Temple and Schur bounds for Cu₄ as a butterfly

All 4 sites are Cu²⁺ (s = 1/2). H = Σ J Sᵢ·Sⱼ over 5 bonds (model values, cm⁻¹):
J = 100 on 1–2
J = −20 on 1–3, 2–4
J = 10 on 1–4, 2–3
Bound E(S), the lowest energy of total spin S, and find the ground state's spin.

Bounds are rounded outwards (lower ones down, upper ones up), and the terms of Schur's sum are rounded up. Errors and differences come from the printed numbers.

With S(…) summing spins, H is H₀ = 100 S₁·S₂ − 20 S(1,2)·S₄ plus V = −20 S₁·S₃ + 30 S₁·S₄ + 10 S₂·S₃. If S(1,2) and S(1,2,4) have spins a and b, H₀ has Kambe's levels ε = 60 a(a+1) − 10 b(b+1) − 67.5. Piece by piece,
  −20 S₁·S₃ ≥ −20×(1/2)×(1/2) = −5
  30 S₁·S₄ ≥ −30×(1/2)×(1/2 + 1) = −22.5
  10 S₂·S₃ ≥ −10×(1/2)×(1/2 + 1) = −7.5
So V ≥ −5 − 22.5 − 7.5 = −35.

By Weyl, a sector's nth level is at least its nth ε − 35; ρ is this bound for n = 2. Its first Kambe state has ⟨H⟩ = η ≥ E, where each bond of V adds J × projection factors × the dot product of the groups it joins. V's squared elements w to other states follow from 6j symbols, and only nonzero ones are listed. Temple gives E ≥ η − Σw/(ρ − η) if η < ρ. The Schur complement gives E ≥ L if L < ρ and Σ w/(ε − 35 − L) ≤ η − L.

S = 1, 3 multiplets: (a, b) = (0, 1/2) at ε = −75, (1, 3/2) at 15, (1, 1/2) at 45.
  η = −75 + 0 + 0 + 0 = −75, and ρ = −20.
  To (1, 3/2) at 15: w = (−20 − 10)²×1/6 = 150
  To (1, 1/2) at 45: w = (−20 + 3×30 − 10)²×1/48 = 75
  Temple: E ≥ −75 − 225/55 ≥ −79.10.
  Schur: L = −78.42 works, as 150/58.42 + 75/88.42 ≤ 2.5677 + 0.8483 = 3.416 ≤ 3.42.

S = 0, 2 multiplets: (a, b) = (0, 1/2) at ε = −75, (1, 1/2) at 45.
  η = −75 + 0 + 0 + 0 = −75, and ρ = 10.
  To (1, 1/2) at 45: w = (−20 − 30 − 10)²×3/16 = 675
  Temple: E ≥ −75 − 675/85 ≥ −82.95.
  Schur: L = −82.32 works, as 675/92.32 ≤ 7.312 ≤ 7.32.

Diagonalization certifies −77.202 ≤ E(1) ≤ −77.201. Errors from that upper end, relative to η − E ≈ −75 + 77.201 = 2.201, with Schur and Ritz keeping the lowest Kambe states exactly:
  Weyl: ≥ −110 (1490%)
  Temple: ≥ −79.10 (86%)
  1 state: ≥ −78.42 (55%), ≤ −75 (100%)
  2 states: ≥ −77.36 (7.2%), ≤ −76.45 (34%)
Second-order perturbation theory, −75 − 150/90 − 75/120 ≈ −77.292, is too low by 4.1% of η − E.

For other spins Weyl gives E(2) ≥ −20 from (1, 3/2). That leaves S = 0 and 1 open. With every sector diagonalized, E(0) ≤ −80.827 and any other spin has E ≥ −77.202, so 0 is lowest, by at least 3.625 cm⁻¹.